³⁰P in the d5/2–s1/2–d3/2 shell model with a surface delta force, spin 0

³⁰P is modelled as seven protons and seven neutrons outside an inert ¹⁶O core, in the finite basis of the orbits 0d5/2, 1s1/2 and 0d3/2 at ε = 0, 0.9 and 5.1 MeV. They interact only through the surface delta force −4πA δ(Ω₁₂), with all radial integrals set to 1 and A = 0.8 MeV for pairs of isospin 0 and 0.7 MeV for isospin 1. Bound E, the lowest of the 2,533 levels with spin I = 0.

Bounds are rounded outwards (lower ones down, upper ones up). Gaps come from the printed numbers, and each set of other percentages is rounded to sum to 100%, counting any unlisted rest.

Diagonal elements of the interaction V, in MeV:
d5/2–d5/2, J = 0…5: −2.10, −1.30, −0.48, −0.73, −0.20, −1.14
d5/2–s1/2, J = 2, 3: −0.64, −1.60 (T = 0) and −0.84, 0 (T = 1)
d5/2–d3/2, J = 1…4: −2.88, −1.14, −0.59, −1.14 (T = 0) and 0, −0.24, 0, −0.80 (T = 1)
s1/2–s1/2, J = 0, 1: −0.70, −0.80
s1/2–d3/2, J = 1, 2: −1.60, −0.96 (T = 0) and 0, −0.56 (T = 1)
d3/2–d3/2, J = 0…3: −1.40, −0.96, −0.28, −0.96
Between J = 0 pairs in d5/2, s1/2, d3/2, V ≈ [−2.10, −1.21, −1.71; −1.21, −0.70, −0.99; −1.71, −0.99, −1.40].

Average over all determinants of protons (d5/2)⁶ (s1/2)¹, neutrons (d5/2)⁶ (s1/2)¹. Pair counts times means of the unrounded V, isospin 0 then 1, are 21·(−1.02857) + 45·(−0.42000) for d5/2–d5/2, 6·(−1.20000) + 18·(−0.35000) for d5/2–s1/2 and 0.75·(−0.80000) + 0.25·(−0.70000) for s1/2–s1/2. With Σε = 1.8, this centroid, taken without regard to spin, is −52.97.

H is the sum over 91 pairs of V + (ε₁ + ε₂)/13, whose lowest eigenvalues, with their (J, T), are at least −4.525 (1, 0), −3.944 (0, 1), −2.644 (3, 0), −2.411 (2, 0), −2.259 (1, 0) and −2.165 (2, 1). So E ≥ 91·(−4.525) ≥ −411.78. By Yang's bound one pair state holds at most 14·12/(2·24) = 7/2 pairs, so filling the multiplets gives E ≥ (21/2)·(−4.525) + (21/2)·(−3.944) + (49/2)·(−2.644) + (35/2)·(−2.411) + (21/2)·(−2.259) + (35/2)·(−2.165) ≥ −257.51.

Minimizing ⟨H⟩ over two-body density matrices that obey necessary conditions gives a lower bound. Coupled to good angular momentum, the matrix has 63 entries, with ⟨I²⟩ = 0. D, Q and G require ⟨O†O⟩ ≥ 0 for O = aa, a†a† and a†a, and T1 and T2 require ⟨O†O + OO†⟩ ≥ 0 for a†a†a† and a†a†a, in blocks labelled by the rank and isospin of O. Where a row's optimum clearly violates a block not yet imposed, one is named.
conditions | blocks, largest size | E ≥ | gap | violated eigenvalue | time
D | 10, 5 | −301.18 | 4637% | G(0, 1): −9.3 | 40 ms
DQ | 20, 5 | −156.58 | 1877% | G(0, 1): −4.0 | 60 ms
DG | 22, 8 | −65.26 | 135% | Q(3, 0): −0.13 | 0.1 s
DQG | 32, 8 | −64.69 | 124% | T2(3/2, 1/2): −0.17 | 0.2 s
+T1 | 45, 22 | −64.40 | 118% | T2(3/2, 1/2): −0.091 | 0.4 s
+T2 | 60, 66 | −61.58 | 64% | – | 2 s
From above, diagonalization (69,784 states, 10 s) gives −58.21. So −61.58 ≤ E ≤ −58.21 MeV, with the lower bound from the +T2 row, whose own certificate isn't printed. Gaps to that upper bound are shares of 5.24 MeV, the trial state's gain below the centroid.

In the trial state, the DQG certificate's squares make up its gap of 6.48 MeV (G 94%, Q 5%, D 1%). Of its 12 G blocks, these matter most. Listed, from unrounded values, are the lowest eigenvalue at the DQ optimum, the MeV lost if the block is dropped, its squares' value in the trial state, and the main transitions in its leading square (where that is well determined).
block | eigenvalue | loss | value | transitions
(0, 1) | −3.99 | 8.6 | 1.04 | 51% d5/2→d5/2, 38% d3/2→d3/2, 11% s1/2→s1/2
(1, 0) | −1.45 | 7.2 | 0.21 | –
(2, 1) | −2.70 | 5.5 | 0.96 | 30% d3/2→s1/2, 25% d3/2→d5/2, 25% s1/2→d5/2
(1, 1) | −1.37 | 5.3 | 1.32 | 51% d3/2→d5/2, 23% d5/2→d5/2, 11% s1/2→s1/2
(3, 0) | −1.73 | 1.9 | 0.52 | 40% d3/2→d5/2, 23% d3/2→d3/2, 16% d5/2→s1/2
(2, 0) | −2.69 | 1.7 | 0.45 | 44% d3/2→d5/2, 26% d3/2→s1/2, 13% s1/2→d3/2
(3, 1) | −1.08 | 0.70 | 1.45 | 30% s1/2→d5/2, 24% d5/2→s1/2, 23% d5/2→d5/2
(4, 0) | −0.02 | 0.22 | 0.13 | 82% d3/2→d5/2, 18% d5/2→d3/2

The orbits' occupations (uncertified), and the number of pairs in the fullest J = 0 isotriplet:
optimum | d5/2 | s1/2 | d3/2 | pairs
DQ | 6.49 | 2.00 | 5.51 | 1.14
DQG | 9.05 | 2.87 | 2.08 | 3.27
+T1 | 9.03 | 2.80 | 2.16 | 3.42
+T2 | 9.78 | 2.84 | 1.38 | 3.06
diagonalization | 10.06 | 2.85 | 1.09 | 3.10

With ⟨H⟩ ≤ −58.2 (just above the upper bound) added, the last rung proves that the lowest state has, on average, 7.69 to 11.36 nucleons in d5/2, 1.17 to 3.92 in s1/2 and 0.28 to 3.59 in d3/2. So d5/2 holds at least 0.64 fewer than the 12 of simple filling.